Li₂⁵⁺ at a bond length of 20, lowest δu state: a lower bound from the local energy, built term by term

An electron moves around two fixed nuclei on the z axis: A, of charge 3, at z = −10, and B, of charge 3, at z = 10. Its distances are a from A and b from B. E is the lowest level with angular momentum 2 about the z axis that is odd in z. In atomic units, without the constant Coulomb energy between A and B,
  H = −∇²/2 + V, with V = −3/a − 3/b.
A large variational calculation gives E ≈ −0.648971 (computed), and the continuum for this symmetry starts at 0. The task is to prove a lower bound without a basis set.

Use the prolate spheroidal coordinates λ = (a + b)/20 and μ = (a − b)/20, and let p = λ² − μ², so that λ ≥ 1, −1 ≤ μ ≤ 1 and V = −3λ/(5p). The lowest state is unique and has no nodes beyond those that its symmetry forces, so it is χ times a function of λ and μ that is even in μ, where χ = (x + iy)²z. As ∇²χ = 0, ∇²(χf) = χΔf, where Δf = ∇²f + 2∇χ·∇f/χ. Then
  |∇λ|² = (λ² − 1)/(100p), |∇μ|² = (1 − μ²)/(100p), ∇λ·∇μ = 0, Δλ = 2λ/(25p) − 1/(50λp), Δμ = 1/(50μp) − 2μ/(25p).

The local energy of φ = χ exp(−S) is
  W = Hφ/φ = V + ΔS/2 − |∇S|²/2.
For any state ψ of this form, integration by parts gives ⟨ψ|H − W|ψ⟩ = ∫|∇ψ − ψ∇φ/φ|²/2 ≥ 0, so E ≥ inf W (Barta's inequality). Here S must be finite inside the region. It may have cusps, but no kink across a surface, which would add a delta function to W. W is concave in the coefficients of S, so optimizing them is a convex problem with one constraint for each configuration, and only a few constraints are active. Adding a multiple of f to S changes W at the rate Δf/2 − ∇S·∇f. It can raise the best bound by at most its coefficient times the sum of these rates, weighted by the active constraints' Lagrange multipliers. Limits are for ε → 0⁺. Where W diverges, the constraint is that its leading coefficient is not negative, and the rates are those of that coefficient. The rates use the printed coefficients. Multipliers and optimized values are only computed. The multipliers add up to 1, apart from those where W diverges, and negligible ones are left out. “Proved” means that W ≥ the bound, with its denominators cleared, was verified rigorously for all configurations by Bernstein subdivision. Proved bounds are rounded down, and the gaps and their percentages come from the bounds and E as printed.

Start with S = αλ, for which
  W = −α/(100λp) − α²(λ² − 1)/(200p) + (α − 15)λ/(25p).
With α = 20, E ≥ −2 is proved, which leaves a gap of 1.4 to the computed E.
At the optimum, the active constraints are:
  (1) λ = 1/ε + 1, μ = 0 (far away, in the midplane): W → −α²/200, multiplier 1
  (2) λ = 1 + ε, μ = 1 (at B): εW → 0.015α − 0.3, multiplier 13

Each new term comes from a scan of simple ones, with constants sized from the variational wave function. Every candidate in turn is added, with all the coefficients roughly optimized, and one is picked by how much of the gap it closes, with a penalty for a long Δf. The other candidates shown are sampled afterwards, favouring those that gain, but leaving out any that beat it or nearly tie. Pairs of the candidates shown are tried too, though some may be skipped. A pair is kept only if it looks clearly better than those tried that include the term picked and have no tiny coefficient. The search also tries dropping a term that it added earlier, or changing any constant in it. These tries are reported only when they are adopted.

Round 1. About 30 candidates are tried for a term βf, including these:
  f = ln(4 + μ) + ln(4 − μ), Δf = −(48 − 145μ² + 7μ⁴)/(50(λ² − μ²)(μ² − 16)²).
  f = 1/λ, Δf = −3/(50λp).
  f = λ/(3 + λ), Δf = (−2/(λ(3 + λ)) + 8λ/(3 + λ) + 2(2 − 5λ²)/(3 + λ)² + 2(λ³ − λ)/(3 + λ)³)/(100p).
  f = λ/(1 + λ), Δf = −(1 − λ − 3λ²)/(50λ(1 + λ)²(λ² − μ²)).
  f = ln(2 + μ²), Δf = (6(1 − 3μ²)/(2 + μ²) + 4(μ⁴ − μ²)/(2 + μ²)²)/(100p).
  f = ln(2 + λ² − μ²), Δf = (4(λ² − μ² − λ⁴ + μ⁴)/(2 + λ² − μ²)² − 6(2 − 3λ² − 3μ²)/(2 + λ² − μ²))/(100p).
With all the coefficients optimized again:
  f | rates at (1), (2) | weighted sum | best β | bound
  ln(4 + μ) + ln(4 − μ) | 0, 0.002 | 0.026 | 74 | −0.671
  1/λ | 0, −0.015 | −0.20 | −0.97 | −1.823
  λ/(3 + λ) | 0, 0.0028 | 0.036 | 9.7 | −1.819
  λ/(1 + λ) | 0, 0.0038 | 0.049 | 3.8 | −1.819
  ln(2 + μ²) | 0, −0.01 | −0.13 | −14 | −0.657
  ln(2 + λ² − μ²) | 0, 0.03 | 0.39 | 12 | −0.740
Keep ln(2 + μ²), so that S = αλ + β ln(2 + μ²).
With β = −13.5 and α = 11.18, E ≥ −0.6574 is proved, which leaves a gap of 0.0084.
At the optimum, the active constraints are:
  (1) λ = 1.856, μ = 0.86 (10 from B): multiplier 0.6
  (2) λ = 1, μ = 0.86 (between A and B, 1.4 from B): multiplier 0.4
Constraint (2) lies on λ = 1, where
  W = 3(α − 20)/(100(1 − μ²)) + β/(50(1 − μ²)(2 + μ²)) − 2βμ²/(25(1 − μ²)(2 + μ²)) + β/(100(2 + μ²)) − (β² + β)μ²/(50(2 + μ²)²).

Round 2. About 25 candidates are tried for a term γf, including these:
  f = λ², Δf = 3(3λ² − 1)/(50p). It makes ε²W → −γ²/50 at λ = 1/ε + 1, μ = 0, so γ = 0.
  f = 1/(4 + μ) + 1/(4 − μ), Δf = −4(48 − 143μ² + 5μ⁴)/(25(λ² − μ²)(μ² − 16)³).
  f = 1/λ.
  f = ln(0.2 + μ²), Δf = (6(1 − 3μ²)/(0.2 + μ²) + 4(μ⁴ − μ²)/(0.2 + μ²)²)/(100p).
  f = μ⁴, Δf = (5μ² − 11μ⁴)/(25p).
With all the coefficients optimized again:
  f | rates at (1), (2) | weighted sum | best γ | bound
  1/(4 + μ) + 1/(4 − μ) | 0.000024, 0.00025 | 0.00011 | 27 | −0.6544
  1/λ | 0.023, −0.12 | −0.034 | −0.15 | −0.6541
  ln(0.2 + μ²) | −0.0011, −0.011 | −0.0051 | −0.91 | −0.6529
  μ⁴ | 0.0036, 0.038 | 0.017 | 0.18 | −0.6545
Keep ln(0.2 + μ²), so that S = αλ + β ln(2 + μ²) + γ ln(0.2 + μ²).
With γ = −0.9, β = −11.05 and α = 11.134, E ≥ −0.653 is proved, which leaves a gap of 0.0040.
At the optimum, the active constraints are:
  (1) λ = 1.83, μ = 0.8 (10 from B): multiplier 0.62
  (2) λ = 1, μ = 0.8 (between A and B, 2.0 from B): multiplier 0.38
  (3) λ = 1 + ε, μ = 1 (at B): εW → 3α/200 − β/100 − γ/40 − 3/10, multiplier 0.89

Round 3. Try other constants in the term ln(2 + μ²), written as ln(k + μ²):
  k = 1: −0.6544
  k = 5: −0.6522
  k = 10: −0.6532
Keep k = 5, so that S = αλ + β ln(5 + μ²) + γ ln(0.2 + μ²).
With γ = −1.78, β = −17.78 and α = 11.126, E ≥ −0.6523 is proved, which leaves a gap of 0.0033.
At the optimum, the active constraints are:
  (1) λ = 1.833, μ = 0.87 (9.6 from B): multiplier 0.45
  (2) λ = 1, μ = 0.87 (between A and B, 1.3 from B): multiplier 0.36
  (3) λ = 1.83, μ = 0.3 (15 from B): multiplier 0.19

Round 4. About 19 candidates are tried for a term δf, including these:
  f = μ²/(0.5 + λ), Δf = (6(1 − 3μ²)/(0.5 + λ) + 2μ²/(λ(0.5 + λ)²) − 8λμ²/(0.5 + λ)² + 2μ²(λ² − 1)/(0.5 + λ)³)/(100p).
  f = 1/λ.
  f = μ²/(1 + λ), Δf = (6(1 − 3μ²)/(1 + λ) + 2μ²/(λ(1 + λ)²) − 8λμ²/(1 + λ)² + 2μ²(λ² − 1)/(1 + λ)³)/(100p).
  f = ln(1 + λ + μ) + ln(1 + λ − μ), Δf = (−2/(λ(1 + λ + μ)) + 2/(μ(1 + λ + μ)) + 8(λ − μ)/(1 + λ + μ) + (μ² − λ²)/(1 + λ + μ)² − 2/(λ(1 + λ − μ)) − 2/(μ(1 + λ − μ)) + 8(λ + μ)/(1 + λ − μ) + (μ² − λ²)/(1 + λ − μ)²)/(100p).
With all the coefficients optimized again:
  f | rates at (1), (2), (3) | weighted sum | best δ | bound
  μ²/(0.5 + λ) | 0.011, −0.046, 0.0081 | −0.010 | −0.12 | −0.6519
  1/λ | 0.024, −0.12, 0.019 | −0.029 | −0.15 | −0.6494
  μ²/(1 + λ) | 0.0071, −0.027, 0.0065 | −0.0053 | −0.11 | −0.6520
  ln(1 + λ + μ) + ln(1 + λ − μ) | −0.060, 0.15, −0.045 | 0.018 | 0.32 | −0.6502
Keep 1/λ, so that S = αλ + β ln(5 + μ²) + γ ln(0.2 + μ²) + δ/λ.
With δ = −0.145, γ = −1.77, β = −17.76 and α = 11.007, E ≥ −0.64942 is proved, which leaves a gap of 0.00045.
At the optimum, the active constraints are:
  (1) λ = 1.196, μ = 0.87 (3.3 from B): multiplier 0.83
  (2) λ = 1, μ = 0.87 (between A and B, 1.3 from B): multiplier 0.09
  (3) λ = 1.195, μ = 0.34 (8.6 from B): multiplier 0.08

Round 5. About 13 candidates are tried for a term ηf, including these:
  f = μ²/(1 + λ).
  f = μ⁴.
  f = μ⁴/λ², Δf = (10μ²/λ² − μ⁴/λ⁴ − 27μ⁴/λ²)/(50p).
  f = ln(1.3 + μ) + ln(1.3 − μ), Δf = −2(507 − 1621μ² + 700μ⁴)/((100μ² − 169)²(λ² − μ²)).
  f = ln(2 + λ² − μ²).
With all the coefficients optimized again:
  f | rates at (1), (2), (3) | weighted sum | best η | bound
  μ²/(1 + λ) | 0.00118, −0.0271, 0.0199 | 0.00013 | no gain (meaning under about 1% of what is left to gain)
  μ⁴ | 0.0069, 0.019, 0.013 | 0.0085 | 0.034 | −0.64913
  μ⁴/λ² | 0.018, −0.12, 0.0093 | 0.0049 | 0.0074 | −0.64938
  ln(1.3 + μ) + ln(1.3 − μ) | −0.0034, −0.0094, −0.028 | −0.0059 | −0.038 | −0.64920
  ln(2 + λ² − μ²) | −0.0110, 0.110, −0.0175 | −0.00063 | −0.051 | −0.64938
Keep μ⁴, so that S = αλ + β ln(5 + μ²) + γ ln(0.2 + μ²) + δ/λ + ημ⁴.
With η = 0.034, δ = −0.145, γ = −1.733, β = −18.298 and α = 11.0034, E ≥ −0.649134 is proved, which leaves a gap of 0.00016.
The search went further, but those steps are left out, as each gained little or was not proved.

In all, S = 11.0034λ − 18.298 ln(5 + μ²) − 1.733 ln(0.2 + μ²) − 0.145/λ + 0.034μ⁴
gives E ≥ −0.649134. The gap is 0.012% of the first one, and 0.025% of the binding energy. Optimized, all the terms give −0.649129, and leaving out one that was added earlier would give:
  without ln(5 + μ²): −0.6640
  without ln(0.2 + μ²): −0.6526
  without 1/λ: −0.6520